Bose–Hubbard model on the pyrochlore lattice at fixed chemical potential: moment bootstrap

Each site of the infinite pyrochlore lattice (corner-sharing tetrahedra) holds any number of bosons, n = b†b. A site has 6 neighbours.
H = −Σ_⟨ij⟩ (b_i†b_j + h.c.) + 10 Σ n_i(n_i − 1) − 8 Σ n_i.
Bound e, the lowest energy per site over all particle numbers.

Bounds and proved ranges are rounded outwards (lower ends down, upper ends up). Gaps come from the rounded bounds.

For a first lower bound, dropping (b_i − b_j)†(b_i − b_j) ≥ 0 from every bond leaves 10n(n − 1) − 14n on each site. For n = 0, 1, 2, … this convex function starts 0, −14, −8, 18, so e ≥ −14.

Trial states give the upper bounds −8.961 from a mean-field product with ⟨n⟩ = 1.05 and |⟨b⟩| = 0.78; −9.054 from a product of clusters of 4 sites.

The bootstrap works with the moments of a large periodic lattice's ground state, which stays a ground state when averaged over the space group, complex conjugation and the global phase. Let 1 be a neighbour of site 0, and average over the choices. Then
e = −8⟨n⟩ + 10⟨b†²b²⟩ − 6⟨b₀†b₁⟩.
Minimizing this under constraints that the ground state obeys gives a lower bound. For any operators O, the matrix ⟨O†O′⟩ is positive (positivity), and ⟨[H, O]⟩ = 0 (stationarity). As no O can lower the energy, the matrix G(O, O′) = ½⟨O†[H, O′] + O′†[H, O]⟩ is positive too (stability). For example,
G(b, b) = 8⟨n⟩ − 20⟨b†²b²⟩ + 6⟨b₀†b₁⟩
G(b†, b†) = −8 + 32⟨n⟩ + 20⟨b†²b²⟩ − 6⟨b₀†b₁⟩
G(n, n) = 6⟨b₀†b₁⟩
G(b², b²) = −4⟨b†²b²⟩ − 40⟨b†³b³⟩ + 12⟨b₀†²b₀b₁⟩
G(b†b², b†b²) = −12⟨b†²b²⟩ − 52⟨b†³b³⟩ − 20⟨b†⁴b⁴⟩ + 12⟨b₀†²b₀b₁⟩ + 6⟨b₀†³b₀²b₁⟩
G(b†², b†²) = 8 + 256⟨n⟩ + 244⟨b†²b²⟩ + 40⟨b†³b³⟩ − 24⟨b₀†b₁⟩ − 12⟨b₀†²b₀b₁⟩
G(b, b†b²) = −12⟨b†²b²⟩ − 20⟨b†³b³⟩ + 6⟨b₀†²b₀b₁⟩

The first rung is positivity for the operators 1, b₀², b₀³, and b, b† and n on site 0 and its 6 neighbours. Later rungs add stationarity and stability, which grow with the moments in use, and these groups of operators with their adjoints (not counting any that the first rung has):
hops (12 operators): b_i†b_j, n_j on bonds at site 0
far (36 operators): b within two steps
cubics (62 operators): b_i, n_i b_i, n_i b_j, b_i†b_j² on the hops' bonds
pairs (25 operators): b_i², b_i b_j there
quartics (37 operators): b_i†²b_i², b_i†²b_i b_j, n_i n_j there
integers: ⟨O†(n₀ − m)(n₀ − m − 1)O′⟩ is positive, for m = 0…3 and O of degree 2 or less
Each dual certificate is checked in interval arithmetic. Its residual is controlled by a priori bounds ⟨b†ᵏbᵏ⟩ ≤ 1.7, 1.2, 0.56, 0.39, … for k = 1, 2, …, which follow from G(bᵏ, bᵏ) ≥ 0.

Each row keeps the earlier constraints. Where there was a choice, the first column shows the gap that each candidate would leave, and the best was taken. Gaps to −9.054 are relative to the size of the best trial state's hopping energy, which is 3.69.
gap if added | added | moments | largest matrix | e ≥ | gap | seconds (other candidates excluded)
– | first rung | 9 | 8 | −14.401 | 145% | 0.03
– | stationarity and stability | 16 | 8 | −14.401 | 145% | 0.03
hops 28%, far 145%, cubics 28%, pairs 145%, quartics 101%, integers 134% | hops | 68 | 20 | −10.081 | 28% | 0.06
far 28%, cubics 20%, pairs 22%, quartics 16%, integers 28% | quartics | 179 | 57 | −9.657 | 16% | 0.2
far 16%, cubics 14%, pairs 16%, integers 15% | cubics | 452 | 57 | −9.567 | 14% | 1
far 11%, pairs 14%, integers 14% | far | 706 | 57 | −9.455 | 11% | 4
pairs 11%, integers 11% | integers | 706 | 57 | −9.450 | 11% | 4
– | pairs | 706 | 57 | −9.446 | 11% | 4
The last rung has 68 stationarity equations. Its gap is 23% without stability, 20%* without quartics, 15% without hops, 15% without cubics, 14% without far and still 11% without any one of integers, stationarity or pairs. An asterisk means that the solver stalled short of the optimum, and the entry is the best that was certified with those constraints or some of them.

Some optimal moments of the first and last rungs follow. They are uncertified, and quantities at an optimum use their unrounded values. Extremizing a moment on the last rung, with the energy held below the best trial state's, proves a range for it. A dash marks a first-rung moment that isn't in e, or a range that wasn't calculated.
moment | first rung | last rung | proved range
⟨n⟩ | 1.20 | 1.06 | 0.96 to 1.14
⟨b†²b²⟩ | 0.24 | 0.29 | 0.11 to 0.41
⟨b₀†b₁⟩ | 1.20 | 0.64 | 0.36 to 0.76
⟨n₀n₁⟩ | – | 1.084 | –
⟨b†³b³⟩ | – | 0.019 | –
At the last optimum, G(b, b†b²)² ≤ G(b, b) G(b†b², b†b²) reads 1.21² ≤ 6.59 × 1.10. The bounds leave open whether the density is exactly 1. In all, −9.446 ≤ e ≤ −9.054. Fitted to the last rung's moments, the operator A ≈ b₀ + 2.55n₀b₀ − 0.36 Σ_j b_j + 0.065n₀ Σ_j b_j − 0.22 Σ_j n_j b_j has ⟨A†A⟩ = 0.0017 before rounding, against 1.1 for its first term alone, so its square is a nearly tight constraint.

With stationarity, stability, hops, quartics and cubics added, at other chemical potentials:
coefficient of Σ n | e ≥ | trial state's e | ⟨n⟩
2 | −1.23 | −0.99 | 0.34 to 0.64
−3 | −4.83 | −4.32 | 0.68 to 1.00
−13 | −15.39 | −14.84 | 1.10 to 1.48
−18 | −22.66 | −21.93 | 1.37 to 1.76